The one-dimensional soft-Coulomb model of H₄⁺

Three electrons on a continuous line repel by w(r) = 1/√(r² + 1), in atomic units. Fixed nuclei of charges 1, 1, 1 and 1 at x = −4, −2, 1 and 4 attract each with v(x) = −1/√((x + 4)² + 1) − 1/√((x + 2)² + 1) − 1/√((x − 1)² + 1) − 1/√((x − 4)² + 1). E is the lowest doublet, and E′ the lowest quartet. Nuclear repulsion is not included.

Bounds, including those on v and orbital energies, are rounded outwards (lower ones down, upper ones up). Gaps come from the printed numbers.

Cutting the line at ±12 with Neumann conditions can only lower E, and v ≥ −0.363 outside. With one, two or three electrons out there, their repulsion dropped and the rest bounded as below, the energy is at least −3.006 − 0.363 = −3.369, −1.713 − 2 × 0.363 = −2.439 or −3 × 0.363 = −1.089. So a lower bound for |x| < 12 holds on the whole line, up to −3.369.

At the nuclei, v(−4) = −1 − 1/√5 − 1/√26 − 1/√65 = −1.767, v(−2) = −1/√5 − 1 − 1/√10 − 1/√37 = −1.928, v(1) = −1/√26 − 1/√10 − 1 − 1/√10 = −1.829 and v(4) = −1/√65 − 1/√37 − 1/√10 − 1 = −1.605. Inside the cuts, orbitals 1 to 4 have energies of at least −1.713, −1.535, −1.310, −1.130. Dropping w gives E ≥ −2 × 1.713 − 1.535 = −4.961.

A preliminary trial state gives E ≤ −3.87. Bazley's inequality w ≥ P[P(w + c)⁻¹P]⁻¹P − c holds for any projection P and shift c > 0. If P keeps the orbital products with energy under the cutoff −3.87 + 3c, all others stay at or above −3.87, and a finite matrix gives the bound. Projected singly, the pairs in the orbitals (1,1,2), even or odd under exchange, would trade means for harmonic means:
pair | number | ⟨w⟩ | 1/⟨1/(w + 0.02)⟩ − 0.02
(1,1) even | 1 | 0.594 | 0.475
(1,2) odd | 1.5 | 0.411 − 0.119 ≈ 0.292 | 0.252
(1,2) even | 0.5 | 0.411 + 0.119 ≈ 0.530 | 0.390
First order is about −4.961 + 0.594 + 1.5 × 0.292 + 0.5 × 0.530 ≈ −3.664. The cutoff −3.81 keeps 28 doublets and gives −3.882. The best trial state's main configurations in the first eight orbitals have these uncertified weights.
orbitals | energy | in that matrix's lowest state | in the best trial state
(1,1,2) | −2 × 1.713 − 1.535 = −4.961 | 0.5753 | 0.5464
(1,1,3) | −2 × 1.713 − 1.310 = −4.736 | 0.2224 | 0.2191
(1,1,4) | −2 × 1.713 − 1.130 = −4.556 | 0.0787 | 0.0835
(1,2,3) | −1.713 − 1.535 − 1.310 = −4.558 | 0.0442 | 0.0438
(2,2,3) | −2 × 1.535 − 1.310 = −4.380 | 0.0241 | 0.0286
(1,3,4) | −1.713 − 1.310 − 1.130 = −4.153 | 0.0164 | 0.0183
(1,2,4) | −1.713 − 1.535 − 1.130 = −4.378 | 0.0138 | 0.0154
all others | – | 0.0251 | 0.0449

Rayleigh–Ritz with walls at ±12 gives upper bounds, and gaps are relative to w's effect, 1.09.
c | cutoff | Neumann states | lower | upper | gap | time
0.02 | −3.81 | 28 | −3.882 | −3.861 | 1.9% | 30 ms
0.2 | −3.27 | 78 | −3.8760 | −3.8718 | 0.39% | 40 ms
0.5 | −2.37 | 259 | −3.8741 | −3.8729 | 0.11% | 80 ms
1 | −0.87 | 877 | −3.87343 | −3.87316 | 0.025% | 0.42 s
So −3.87343 ≤ E ≤ −3.87316. Removing electrons in turn (the least spin is lowest, by Lieb–Mattis) leaves H₄²⁺ in [−3.00569, −3.00568], costing 0.86747 to 0.86775, then H₄³⁺ in [−1.71272, −1.71271], costing 1.29296 to 1.29298.

The same method encloses the other state.
state | bound without w (inside the cuts) | main orbitals and weight | lower | upper | minus E
lowest quartet | −4.558 | (1,2,3), 85% | −3.753835 | −3.753807 | [0.119325, 0.119623]

Moving the four nuclei gives:
spacings | nuclear repulsion | that plus E | E′ − E
1, 2, 2 | 2.3564 | [−2.31303, −2.31234] | [0.36640, 0.36732]
1.5, 2.5, 2.5 | 1.8882 | [−2.34284, −2.34183] | [0.21350, 0.21491]
2, 3, 3 | 1.564219 | [−2.30922, −2.30894] | [0.119325, 0.119623]
2.5, 3.5, 3.5 | 1.3313 | [−2.25467, −2.25434] | [0.06277, 0.06324]
3.5, 4.5, 4.5 | 1.0228 | [−2.15245, −2.15231] | [0.01421, 0.01445]
So along this path the total has a local minimum between (1, 2, 2) and (2, 3, 3).